Two qubits with XX coupling, and one mode with anisotropic coupling

With Pauli matrices X, Y, Z and an untruncated oscillator a, in units of a's quantum,
H = 0.25Z₁ + 0.5Z₂ − 0.25X₁X₂ + a†a + [(0.6(X₁ + X₂) + 0.3i(Y₁ + Y₂))a† + h.c.].
Bound the ground energy E from below, by sums of squares and by constraints on the ground state's moments.

Bounds are rounded outwards (lower ones down, upper ones up). Gaps and percentages come from the printed numbers, unless stated otherwise.

H is real and commutes with Z₁Z₂(−1)^(a†a). A Ritz state with up to 12 quanta gives E ≤ −1.96756224, which is S ≈ 1.18 below the uncoupled level at −0.791. Dropping the square A†A with A = 0.6(X₁ + X₂) + 0.3i(Y₁ + Y₂) + a leaves −0.9 + 0.61Z₁ + 0.86Z₂ − 0.97X₁X₂ − 0.18Y₁Y₂, so E ≥ −2.5689, a gap of 0.51 S.

Any other squares A†A may be dropped too, if what remains acts on the qubits alone. Letting A combine a, a† and qubit operators of the same symmetry gives −2.0845, closing 81% of that gap. Further terms in A, the best pair first, with the runners-up in brackets:
Z₁a and Z₁a†: −2.0082, 93% closed (in their place, the pair with Z₂a would reach about −2.0205 and that with X₁X₂a −2.0574).
X₁X₂a and X₁X₂a†: −1.9876, 97% closed (in their place, the pair with iY₁X₂a would reach about −1.9876 and that with Z₂a −2.0039).
Z₂a and Z₂a†: −1.9711, 99% closed (in their place, the pair with iX₁Y₂a would reach about −1.9711 and that with Z₁Z₂a −1.9722).

Pruned and rounded, such a certificate is H = R + Σ Qᵢⱼvᵢ†vⱼ, with Q positive semidefinite and given by its lower triangle:
v = (X₁, iY₁, X₂, iY₁Z₂, Z₁X₂, iZ₁Y₂, a, a†, Z₁a, Z₁a†),
Q = [0.165; −0.176, 0.528; 0.14, −0.266, 0.162; −0.242, 0.341, −0.235, 0.38; 0.121, 0.112, 0.021, −0.122, 0.266; 0.235, −0.37, 0.242, −0.377, 0.091, 0.382; 0.099, −0.139, 0.096, −0.154, 0.05, 0.153, 0.065; 0.099, −0.139, 0.096, −0.154, 0.05, 0.153, 0.063, 0.065; 0.189, 0.231, 0.013, −0.177, 0.454, 0.122, 0.072, 0.072, 0.785; −0.111, 0.171, −0.113, 0.177, −0.046, −0.178, −0.072, −0.072, −0.063, 0.085].
Expanding reproduces H's terms with oscillators, for example:
X₁a: 0.099 + 0.099 + 0.231 + 0.171 = 0.6
iY₁a: −0.189 − 0.111 + 0.139 − 0.139 = −0.3
X₂a: 0.096 + 0.096 + 0.454 − 0.046 = 0.6
iY₂a: −0.122 − 0.178 = −0.3
a†a: 0.065 + 0.065 + 0.785 + 0.085 = 1
X₁Z₂a: −0.177 + 0.177 = 0
iY₁Z₂a: 0.154 − 0.154 = 0
Z₁X₂a: 0.013 − 0.113 + 0.05 + 0.05 = 0
iZ₁Y₂a: −0.153 + 0.153 = 0
a²: 0.063 − 0.063 = 0
What remains is R = −2.033, so E ≥ −2.033. This short version closes 89% of the first gap.

Allowing every A that is linear in the oscillator is the same as minimizing ⟨H⟩ over moments of degree 2 with all ⟨A†A⟩ ≥ 0, and gives −1.9711. An eigenstate also has ⟨[H, O]⟩ = 0, which that optimum violates. Of the most violated cases, these four gain most, with shares from unrounded bounds:
[H, X₂a] = −0.6 + 0.3Z₂ − 0.6X₁X₂ − 0.3iY₁X₂ − X₂a + iY₂a − 0.6(Z₂a² − Z₂a†a) has the mean 0.031. Imposed alone, it closes 12% of what is left.
[H, X₁a] = −0.6 + 0.3Z₁ − 0.6X₁X₂ − 0.3iX₁Y₂ − X₁a + 0.5iY₁a − 0.6(Z₁a² − Z₁a†a) has the mean 0.020. Imposed alone, it closes 6.2% of what is left.
[H, Z₁X₂a] = −0.6Z₁ − 0.3(X₁X₂ − Z₁Z₂) − 0.6iY₁X₂ + 0.5iY₁a − Z₁X₂a + iZ₁Y₂a + 0.6(X₁X₂a² − X₁X₂a†a − Z₁Z₂a² + Z₁Z₂a†a) − 1.2i(Y₁X₂a² + Y₁X₂a†a) has the mean 0.026. Imposed alone, it closes 3.6% of what is left.
[H, iY₂a] = 0.3 − 0.6Z₂ − 0.6iX₁Y₂ + 0.3Y₁Y₂ + X₂a − iY₂a + 0.5X₁Z₂a − 1.2(Z₂a² + Z₂a†a) has the mean 0.026. Imposed alone, it closes under 1% of what is left.
A ground state has ⟨O†[H, O]⟩ ≥ 0 as well, since O cannot lower its energy. One case limits the fourth moment:
O = a²: ⟨1.2(X₁a†²a + X₂a†²a) + 0.6i(Y₁a†²a + Y₂a†²a) + 2a†²a²⟩ ≤ 0.

In the table O runs over the products whose commutator fits the degree, and ⟨Oᵢ†[H, Oⱼ]⟩ is a positive matrix.
constraints | moments | lower bound | gap/S | time
degree 2: squares | 27 | −1.9711 | 0.0030 | 10 ms
and [H, O] | 27 | −1.9693 | 0.0015 | 20 ms
and O†[H, O] | 27 | −1.9692 | 0.0014 | 30 ms
degree 4: squares alone | 65 | −1.9711 | 0.0030 | 50 ms
and O†[H, O] for O = a² | 65 | −1.96831 | 6.3e-4 | 30 ms
and [H, O] | 65 | −1.96779 | 1.9e-4 | 30 ms
and O†[H, O] | 65 | −1.96756227* | 2.5e-8 | 0.2 s
*Proved, but the solver was too inaccurate to tell whether these constraints give more.
Squares of degree 4 alone gain nothing, as their quartic terms cannot cancel. The solver's residuals are bounded with the ground state's ‖aᵏψ‖ ≤ 1.8ᵏ, which follows from taking those powers for O. Maximizing ⟨H⟩ under the last row's constraints gives E ≤ −1.967545 with no trial state.

With ⟨H⟩ held below the Ritz bound, the sixth row encloses these moments of the equal mixture of ground states:
moment | first row's optimum (uncertified) | proved
⟨Z₁⟩ | −0.325 | [−0.327, −0.324]
⟨Z₂⟩ | −0.435 | [−0.441, −0.438]
⟨X₁X₂⟩ | 0.762 | [0.763, 0.766]
⟨X₁a⟩ | −0.943 | [−0.943, −0.939]
⟨iY₁a⟩ | 0.203 | [0.196, 0.199]
⟨X₂a⟩ | −0.915 | [−0.911, −0.906]
⟨iY₂a⟩ | 0.189 | [0.187, 0.190]
⟨a²⟩ | 0.997 | [0.991, 0.997]
⟨a†a⟩ | 0.984 | [0.973, 0.980]